Testing seven moments of three qubits

X, Y, Z are Pauli matrices. Does any state have these means?
  (a) ⟨X₂⟩ = −0.1, ⟨Y₁Y₃⟩ = −0.9, ⟨Z₁X₂⟩ = −0.3, ⟨Z₁Z₃⟩ = 0, ⟨X₁X₂X₃⟩ = −0.8, ⟨Y₁X₂Y₃⟩ = 0, ⟨Z₁X₂Z₃⟩ = −0.9
  (b) ⟨X₂⟩ = 0.2, ⟨Y₁Y₃⟩ = 0.2, ⟨Z₁X₂⟩ = 0.6, ⟨Z₁Z₃⟩ = 0.2, ⟨X₁X₂X₃⟩ = −0.8, ⟨Y₁X₂Y₃⟩ = 0, ⟨Z₁X₂Z₃⟩ = 0.4
  (c) ⟨X₂⟩ = 0.2, ⟨Y₁Y₃⟩ = 0, ⟨Z₁X₂⟩ = −0.1, ⟨Z₁Z₃⟩ = −0.1, ⟨X₁X₂X₃⟩ = 0, ⟨Y₁X₂Y₃⟩ = −0.8, ⟨Z₁X₂Z₃⟩ = 0.9
  (d) ⟨X₂⟩ = 0.5, ⟨Y₁Y₃⟩ = −0.5, ⟨Z₁X₂⟩ = −0.7, ⟨Z₁Z₃⟩ = 0.7, ⟨X₁X₂X₃⟩ = −0.1, ⟨Y₁X₂Y₃⟩ = −0.1, ⟨Z₁X₂Z₃⟩ = 0.7

(a) For A = x₁·iY₁ + x₂·iY₁X₂ + x₃·X₁Z₃ + x₄·iZ₁Y₃ + x₅·iX₂Y₃ with real x, every state has ⟨A†A⟩ = xᵀMx ≥ 0. Here Mᵢⱼ is the real part of ⟨Oᵢ†Oⱼ⟩, for the operators O in A:
  M₁₁ = 1; M₁₂ = ⟨X₂⟩; M₁₃ = −⟨Z₁Z₃⟩; M₁₄ = 0; M₁₅ = ⟨Y₁X₂Y₃⟩
  M₂₂ = 1; M₂₃ = −⟨Z₁X₂Z₃⟩; M₂₄ = 0; M₂₅ = ⟨Y₁Y₃⟩
  M₃₃ = 1; M₃₄ = 0; M₃₅ = ⟨X₁X₂X₃⟩
  M₄₄ = 1; M₄₅ = ⟨Z₁X₂⟩
  M₅₅ = 1
With the given numbers, M = [[1, −0.1, 0, 0, 0], [−0.1, 1, 0.9, 0, −0.9], [0, 0.9, 1, 0, −0.8], [0, 0, 0, 1, −0.3], [0, −0.9, −0.8, −0.3, 1]]. No principal 2 × 2 minor is negative. Completing squares,
  10xᵀMx = (1/10)(10x₁ − x₂)² + (1/10)(10x₄ − 3x₅)² + (1/10)(9x₂ + 10x₃ − 8x₅)² + (9/5)(x₂ − x₅)² + (9/10)x₅².

No square has a negative coefficient, which proves nothing by itself. But the means are those of 2|↑↑↑⟩ + |↑↑↓⟩ − 2|↑↓↑⟩ + 2|↑↓↓⟩ − |↓↑↑⟩ + |↓↑↓⟩ − 2|↓↓↑⟩ − |↓↓↓⟩ (with Z = 1 on ↑), of squared norm 20.

(b) With the given numbers, M = [[1, 0.2, −0.2, 0, 0], [0.2, 1, −0.4, 0, 0.2], [−0.2, −0.4, 1, 0, −0.8], [0, 0, 0, 1, 0.6], [0, 0.2, −0.8, 0.6, 1]]. Completing squares,
  5xᵀMx = (1/5)(5x₄ + 3x₅)² + (1/5)(5x₁ + x₂ − x₃)² + (1/80)(5x₂ − 20x₃ + 16x₅)² + (1/28720)(359x₂ − 44x₃)² − (96/359)x₃².

The squared forms are independent, so a negative coefficient makes xᵀMx negative for some x, and no state has these means. For example, A = iY₁ + iY₁X₂ + 4X₁Z₃ − 3iZ₁Y₃ + 5iX₂Y₃ demands 52 + 2⟨X₂⟩ − 8⟨Z₁Z₃⟩ + 10⟨Y₁X₂Y₃⟩ − 8⟨Z₁X₂Z₃⟩ + 10⟨Y₁Y₃⟩ + 40⟨X₁X₂X₃⟩ − 30⟨Z₁X₂⟩ ≥ 0, but 52 + 2·0.2 − 8·0.2 − 8·0.4 + 10·0.2 + 40·(−0.8) − 30·0.6 = −0.4.

(c) With the given numbers, M = [[1, 0.2, 0.1, 0, −0.8], [0.2, 1, −0.9, 0, 0], [0.1, −0.9, 1, 0, 0], [0, 0, 0, 1, −0.1], [−0.8, 0, 0, −0.1, 1]]. Completing squares,
  10xᵀMx = (1/10)(10x₄ − x₅)² + (1/990)(−80x₁ + 99x₅)² + (1/10)(2x₁ + 10x₂ − 9x₃)² + (1/190)(28x₁ + 19x₃)² − (1864/1881)x₁².

No state has these means: A = 2iY₁ − 3iY₁X₂ − 3X₁Z₃ + 2iX₂Y₃ demands 26 − 12⟨X₂⟩ + 12⟨Z₁Z₃⟩ + 8⟨Y₁X₂Y₃⟩ − 18⟨Z₁X₂Z₃⟩ − 12⟨Y₁Y₃⟩ − 12⟨X₁X₂X₃⟩ ≥ 0, but 26 − 12·0.2 + 12·(−0.1) + 8·(−0.8) − 18·0.9 = −0.2.

(d) With the given numbers, M = [[1, 0.5, −0.7, 0, −0.1], [0.5, 1, −0.7, 0, −0.5], [−0.7, −0.7, 1, 0, −0.1], [0, 0, 0, 1, −0.7], [−0.1, −0.5, −0.1, −0.7, 1]]. Completing squares,
  10xᵀMx = (1/10)(10x₄ − 7x₅)² + (1/10)(10x₁ + 5x₂ − 7x₃ − x₅)² + (1/30)(15x₂ − 7x₃ − 9x₅)² + (1/230)(−38x₃ + 23x₅)² − (194/69)x₃².

No state has these means: A = 2iY₁X₂ + 2X₁Z₃ + iZ₁Y₃ + 2iX₂Y₃ demands 13 − 8⟨Z₁X₂Z₃⟩ + 8⟨Y₁Y₃⟩ + 8⟨X₁X₂X₃⟩ + 4⟨Z₁X₂⟩ ≥ 0, but 13 − 8·0.7 + 8·(−0.5) + 8·(−0.1) + 4·(−0.7) = −0.2.